Intermediate Hamiltonians for a Klapisch-type model potential

In the continuum in three dimensions, H = −½∇² + V(r) in atomic units, with V(r) = −(1 + 4e^(−4r) + 10r e^(−2r))/r. Bound the lowest level E with ℓ = 0 and with ℓ = 1, by splitting off a solvable Coulomb Hamiltonian H₀ and projecting the rest on N functions. Errors, in brackets, are relative to the binding energy.

Bounds are rounded outwards (lower ones down, upper ones up), and the Sturmians' κ and Z in the safe direction. Errors come from the printed numbers.

Write H = H₀ + W with W > 0. By Cauchy–Schwarz, W ≥ Σ|i⟩(B⁻¹)ᵢⱼ⟨j| for any N functions, where Bᵢⱼ = ⟨i|1/W|j⟩. Bazley takes H₀'s lowest eigenstates, so the levels are bounded below by those of an N×N matrix, but capped at the first level of H₀ that is left out. Ritz's upper bound uses ⟨i|W|j⟩ in place of B⁻¹. Integrals and eigenvalues are enclosed in interval arithmetic, and errors are measured from the middle of a validated node count's interval. The tables give that matrix's lowest eigenvalue, the cap, and the resulting bounds.

For ℓ = 0, −8.5178479 < E < −8.5178478, and the next level is between −0.7332 and −0.7331. The base potential −5/r leaves W = 4/r − 10e^(−2r) − 4e^(−4r)/r. H₀'s levels begin −12.5, −25/8 and −25/18, and its first two reduced radial functions are r e^(−5r) and (1 − 5r/2)r e^(−5r/2). In the first, ⟨1/W⟩ ≈ 0.2563325, whose inverse 3.90118 replaces ⟨W⟩ = 21215/5292 ≈ 4.00888. For N = 2, with normalized functions, B ≈ [[0.256332, −0.0239881], [−0.0239881, 0.418248]] and B⁻¹ ≈ [[3.92224, 0.224955], [0.224955, 2.40383]].
N | matrix's lowest | cap | lower | Ritz | lower, next level
1 | −8.5988 | −25/8 | −8.599 (0.95%) | −8.491 (0.32%) | −3.13 (327%)
2 | −8.5842 | −25/18 | −8.585 (0.79%) | −8.502 (0.19%) | −1.389 (89%)
3 | −8.5808 | −25/32 | −8.581 (0.74%) | −8.504 (0.16%) | −0.782 (6.7%)
4 | −8.5795 | −0.5 | −8.580 (0.73%) | −8.505 (0.15%) | −0.745 (1.6%)
6 | −8.5785 | −25/98 | −8.579 (0.72%) | −8.505 (0.15%) | −0.745 (1.6%)

Bound Coulomb states are not complete, but the Sturmians Sₙ, which are r e^(−κr) times Laguerre polynomials orthonormal in the weight 1/r, are. With a base −Z/r, they make H₀ + ½κ² diagonal, with entries κ(n + 1) − Z for n = 0, 1, …. Projecting W on Sₙ/r then proves E ≥ −½κ² if that diagonal plus B⁻¹ is positive, and no omitted entry is negative. Any Z ≥ 5 keeps W positive, and Z is taken about as large as the omitted entries allow. The Ritz column uses its own κ, at which −½κ² is its result. For N = 1, κ = 4.1313 and Z = 8.2 give the entries −4.0687 and 0.0626, and B⁻¹ ≈ 4.068746 lifts the first to 0.000046. For N = 2, κ = 4.12763 and Z = 12.3 give the entries −8.17237, −4.04474 and 0.08289. Then B ≈ [[0.12202956932, 0.0066377776949], [0.0066377776949, 0.11529969034]], and the sum [[0.048107553, −0.47325108], [−0.47325108, 4.6555551]] has determinant 7.8×10⁻⁷.
N | κ | Z | lower | Sturmian Ritz | time
1 | 4.1313 | 8.2 | −8.534 (0.19%) | −8.27 (2.9%) | 60 ms
2 | 4.12763 | 12.3 | −8.51867 (0.0097%) | −8.506 (0.14%) | 0.2 s
3 | 4.127467 | 16 | −8.51800 (0.0018%) | −8.5166 (0.015%) | 0.3 s
4 | 4.1274378 | 20 | −8.517872 (0.00028%) | −8.51762 (0.0027%) | 0.4 s
From below, one Sturmian beats the best result with six bound states.

For ℓ = 1, −0.580749 < E < −0.580748, and the next level is between −0.09776 and −0.09775. With the base −5/r, H₀'s levels begin −25/8, −25/18 and −25/32, and its first two reduced radial functions are r²e^(−5r/2) and (1 − 5r/6)r²e^(−5r/3). In the first, ⟨1/W⟩ ≈ 0.387858, whose inverse 2.57826 replaces ⟨W⟩ ≈ 2.66436. For N = 2, with normalized functions, B ≈ [[0.387858, −0.0592038], [−0.0592038, 0.669190]] and B⁻¹ ≈ [[2.61356, 0.231224], [0.231224, 1.51480]].
N | matrix's lowest | cap | lower | Ritz | lower, next level
1 | −0.5467 | −25/18 | −1.389 (139%) | −0.460 (21%) | −1.39 (1320%)
2 | −0.58649 | −25/32 | −0.782 (35%) | −0.5738 (1.2%) | −0.782 (700%)
3 | −0.58654 | −0.5 | −0.5866 (1.0%) | −0.5749 (1.0%) | −0.500 (411%)
4 | −0.58652 | −25/72 | −0.5866 (1.0%) | −0.5755 (0.90%) | −0.348 (256%)
6 | −0.58647 | −25/128 | −0.5865 (0.99%) | −0.5760 (0.82%) | −0.1954 (99.9%)
The cap sets the lower bound on E at N = 1 and 2.

With Sturmians, the entries are κ(n + 2) − Z. For N = 1, κ = 1.67 and Z = 5 give the entries −1.66 and 0.01, and B⁻¹ ≈ 2.42793 lifts the first to 0.77. For N = 2, κ = 1.25 and Z = 5 give the entries −2.5, −1.25 and 0. Then B ≈ [[0.3517858, 0.08731142], [0.08731142, 0.3621090]], and the sum [[0.523584, −0.729044], [−0.729044, 1.68739]] has determinant 0.35.
N | κ | Z | lower | Sturmian Ritz | time
1 | 1.67 | 5 | −1.395 (140%) | −0.211 (64%) | 0.1 s
2 | 1.25 | 5 | −0.782 (35%) | −0.378 (35%) | 0.3 s
3 | 1.091 | 5.45 | −0.596 (2.6%) | −0.509 (12%) | 0.4 s
4 | 1.0811 | 6.4 | −0.5844 (0.63%) | −0.557 (4.1%) | 0.5 s
6 | 1.07791 | 8.6 | −0.58095 (0.035%) | −0.5785 (0.39%) | 0.6 s
From below, four Sturmians beat the best result with six bound states.